Where Temple's bound loses for ¹Σ⁺, ³Σ⁺ and ³Π in two electrons on three charges 3/2 (line with spacings R and 5R/4, R = 2 bohr)

Two electrons move in the continuum around fixed point charges: X(1), X(2) and X(3) lie on a line in that order, with spacings R and 5R/4, where R = 2. In atomic units Ĥ = h₁ + h₂ + 1/r₁₂, with h = −∇²/2 − (3/2)/r_X(1) − (3/2)/r_X(2) − (3/2)/r_X(3). Energies omit the Coulomb energy among the centres, (9/4)/2 + (9/4)/2.5 + (9/4)/4.5 = 2.525. The point group is C∞v, of whose rotations about the z axis only multiples of 45° are used to sort the states. In each of the sectors ¹Σ⁺ (totally symmetric), ³Σ⁺ and ³Π (transforming like x), the levels are E₀ ≤ E₁ ≤ …, with each multiplet counted once. How is a trial function's residual spread over kinetic energy, and what does weighting it gain?

Bounds are rounded outwards (lower ones and ρ down, upper ones up), and gaps and percentages come from the printed numbers. Gaps, w and w·m are rounded up, and shares of ‖r‖² down.

Certified lower bounds on the levels of h include −2.5461 (1σ), −2.1269 (2σ), −1.9316 (3σ), −1.3139 (1π) and −1.0105 (2π). Their sums bound the levels of Ĥ, as the repulsion is positive. Bazley's projection, 1/r₁₂ ≥ (Q r₁₂ Q)⁻¹ with Q spanned by the pairs of 30 orbitals, restores part of it:

sector | some low configurations without repulsion | Bazley's E₀ ≥ | Bazley's E₁ ≥
¹Σ⁺ | (1σ)² −5.0922, 1σ 2σ −4.6730, 1σ 3σ −4.4777 | −4.4463 | −4.1942
³Σ⁺ | 1σ 2σ −4.6730, 1σ 3σ −4.4777, 2σ 3σ −4.0585 | −4.3078 | −4.0531
³Π | 1σ 1π −3.8600, 1σ 2π −3.5566, 2σ 1π −3.4408 | −3.4499 | −3.2328

For a normalized ψ of K symmetrized correlated Gaussians, λ = ⟨Ĥ⟩ is an upper bound and r = (Ĥ − λ)ψ is the residual. If λ < ρ ≤ E₁, then (Ĥ − E₀)(Ĥ − ρ) ≥ 0, which gives Temple's E₀ ≥ λ − ‖r‖²/(ρ − λ). Even with half its kinetic energy, h is certified to stay above −4. So with T the electrons' kinetic energy and any s > 0, Ĥ + c ≥ (T + s)/2 for c = 8 + s/2. Dividing the product by Ĥ + c discounts the residual's short wavelengths, and gives the weighted bound E₀ ≥ λ − μ(ρ + c)/(ρ − λ) for a certified μ ≥ 2⟨r|(T + s)⁻¹|r⟩. Both norms are rounded up far enough to cover the rounding of λ.

Both norms come from m(t) = ⟨r|exp(−tT)|r⟩, in which kinetic energies above about 1/t are damped: ‖r‖² = m(0), and μ must be at least 2∫exp(−st)m(t)dt over t > 0. That integrand is convex, so trapezoids overestimate it, and any μ ≥ Σ w·m will do. The weight w is exp(−st) times the lengths of the intervals beside t, with 2/s for the unbounded one. Each sector's first table has m for several bases, and that sum for the largest, all rounded up. Its second compares some smaller bases' gaps with their error, estimated by the height δ of their λ above the best one.

¹Σ⁺ has ρ = −4.195, s = 2 and c = 9:

t | m, K = 16 | m, K = 64 | m, K = 256 | w | w·m
0 | 1.76 | 0.470 | 0.0692 | 2.00×10⁻⁵ | 1.39×10⁻⁶
2×10⁻⁵ | not computed | not computed | 0.00585 | 0.000100 | 5.85×10⁻⁷
0.0001 | not computed | 0.182 | 0.00164 | 0.000480 | 7.88×10⁻⁷
0.0005 | not computed | 0.0633 | 0.000478 | 0.00190 | 9.09×10⁻⁷
0.002 | 0.712 | 0.0226 | 0.000164 | 0.00947 | 1.56×10⁻⁶
0.01 | 0.249 | 0.00641 | 4.52×10⁻⁵ | 0.0471 | 2.13×10⁻⁶
0.05 | 0.0570 | 0.00151 | 1.14×10⁻⁵ | 0.172 | 1.97×10⁻⁶
0.2 | 0.0120 | 0.000303 | 2.09×10⁻⁶ | 0.637 | 1.34×10⁻⁶
1 | 0.00151 | 2.47×10⁻⁵ | 1.55×10⁻⁷ | 0.244 | 3.79×10⁻⁸

The sum is at most 1.08×10⁻⁵. With μ = 1.08×10⁻⁵ and λ = −4.429041 the gap is 1.08×10⁻⁵·4.805/0.234041 ≤ 0.000222, against Temple's 0.0692/0.234041 ≤ 0.296. So E₀ ∈ [−4.429263, −4.429041].

K | λ | δ | ‖r‖² | μ | Temple gap/δ | weighted gap/δ
4 | −4.295 | 0.134 | 2.61 | 0.145 | 195 | 52
8 | −4.366 | 0.0630 | 2.22 | 0.0938 | 206 | 42
16 | −4.410 | 0.0190 | 1.76 | 0.0401 | 431 | 47

³Σ⁺ has ρ = −4.054, s = 2 and c = 9:

t | m, K = 16 | m, K = 64 | m, K = 256 | w | w·m
0 | 1.73 | 0.375 | 0.0560 | 5.00×10⁻⁶ | 2.80×10⁻⁷
5×10⁻⁶ | not computed | not computed | 0.00795 | 2.00×10⁻⁵ | 1.59×10⁻⁷
2×10⁻⁵ | not computed | not computed | 0.00277 | 9.50×10⁻⁵ | 2.64×10⁻⁷
0.0001 | not computed | 0.111 | 0.000855 | 0.000480 | 4.11×10⁻⁷
0.0005 | not computed | 0.0382 | 0.000250 | 0.00190 | 4.75×10⁻⁷
0.002 | 0.602 | 0.0125 | 8.72×10⁻⁵ | 0.00947 | 8.26×10⁻⁷
0.01 | 0.179 | 0.00344 | 2.65×10⁻⁵ | 0.0471 | 1.25×10⁻⁶
0.05 | 0.0428 | 0.000824 | 6.63×10⁻⁶ | 0.172 | 1.15×10⁻⁶
0.2 | 0.00975 | 0.000157 | 1.22×10⁻⁶ | 0.637 | 7.78×10⁻⁷
1 | 0.00116 | 1.11×10⁻⁵ | 8.17×10⁻⁸ | 0.244 | 2.00×10⁻⁸

The sum is at most 5.62×10⁻⁶. With μ = 5.62×10⁻⁶ and λ = −4.304126 the gap is 5.62×10⁻⁶·4.946/0.250126 ≤ 0.000112, against Temple's 0.0560/0.250126 ≤ 0.224. So E₀ ∈ [−4.304238, −4.304126].

K | λ | δ | ‖r‖² | μ | Temple gap/δ | weighted gap/δ
4 | −4.167 | 0.137 | 2.89 | 0.176 | 187 | 56
8 | −4.246 | 0.0581 | 2.39 | 0.0967 | 214 | 43
16 | −4.289 | 0.0151 | 1.73 | 0.0317 | 488 | 44
32 | −4.3018 | 0.00233 | 0.912 | 0.00519 | 1580 | 44

³Π has ρ = −3.233, s = 2 and c = 9 (its Gaussians also reach ³Φ, which Bazley's bound puts above −3.1961):

t | m, K = 16 | m, K = 64 | m, K = 256 | w | w·m
0 | 0.696 | 0.212 | 0.0383 | 0.000100 | 3.83×10⁻⁶
0.0001 | not computed | not computed | 0.00195 | 0.000500 | 9.75×10⁻⁷
0.0005 | not computed | 0.0237 | 0.000728 | 0.00190 | 1.39×10⁻⁶
0.002 | 0.187 | 0.00911 | 0.000357 | 0.00947 | 3.39×10⁻⁶
0.01 | 0.0635 | 0.00340 | 0.000157 | 0.0471 | 7.40×10⁻⁶
0.05 | 0.0223 | 0.00103 | 5.33×10⁻⁵ | 0.172 | 9.17×10⁻⁶
0.2 | 0.00588 | 0.000218 | 1.21×10⁻⁵ | 0.637 | 7.71×10⁻⁶
1 | 0.000552 | 1.55×10⁻⁵ | 8.41×10⁻⁷ | 0.244 | 2.06×10⁻⁷

The sum is at most 3.41×10⁻⁵. With μ = 3.41×10⁻⁵ and λ = −3.445357 the gap is 3.41×10⁻⁵·5.767/0.212357 ≤ 0.000927, against Temple's 0.0383/0.212357 ≤ 0.181. So E₀ ∈ [−3.446284, −3.445357].

K | λ | δ | ‖r‖² | μ | Temple gap/δ | weighted gap/δ
2 | −3.295 | 0.150 | 1.43 | 0.123 | 154 | 76
4 | −3.378 | 0.0674 | 1.35 | 0.0757 | 138 | 45
8 | −3.420 | 0.0254 | 0.989 | 0.0367 | 208 | 45

At most 2.72 m(t) of ‖r‖² can lie at kinetic energies T < 1/t, so the rest lies higher. That share is shown for the largest basis, using a lower bound on its ‖r‖². The table also gives the factors by which the error and the two norms fall as K grows, and the enclosure's width relative to the ionization energy (the ion's ground energy, from a separate trial function, less this level's upper bound: −2.546 + 4.429 = 1.883 for ¹Σ⁺, −2.546 + 4.304 = 1.758 for ³Σ⁺, −2.546 + 3.445 = 0.899 for ³Π).

sector | share of ‖r‖² | K | δ falls by | μ by | ‖r‖² by | width | seconds for the largest basis
¹Σ⁺ | 1 − 2.72·0.00585/0.0691 ≥ 76% at T > 50000 | 4 → 16 | 7.1 | 3.6 | 1.5 | 0.012% | 37
³Σ⁺ | 1 − 2.72·0.00277/0.0559 ≥ 86% at T > 50000 | 8 → 32 | 25 | 19 | 2.6 | 0.0064% | 33
³Π | 1 − 2.72·0.00195/0.0381 ≥ 86% at T > 10000 | 2 → 8 | 5.9 | 3.4 | 1.4 | 0.10% | 52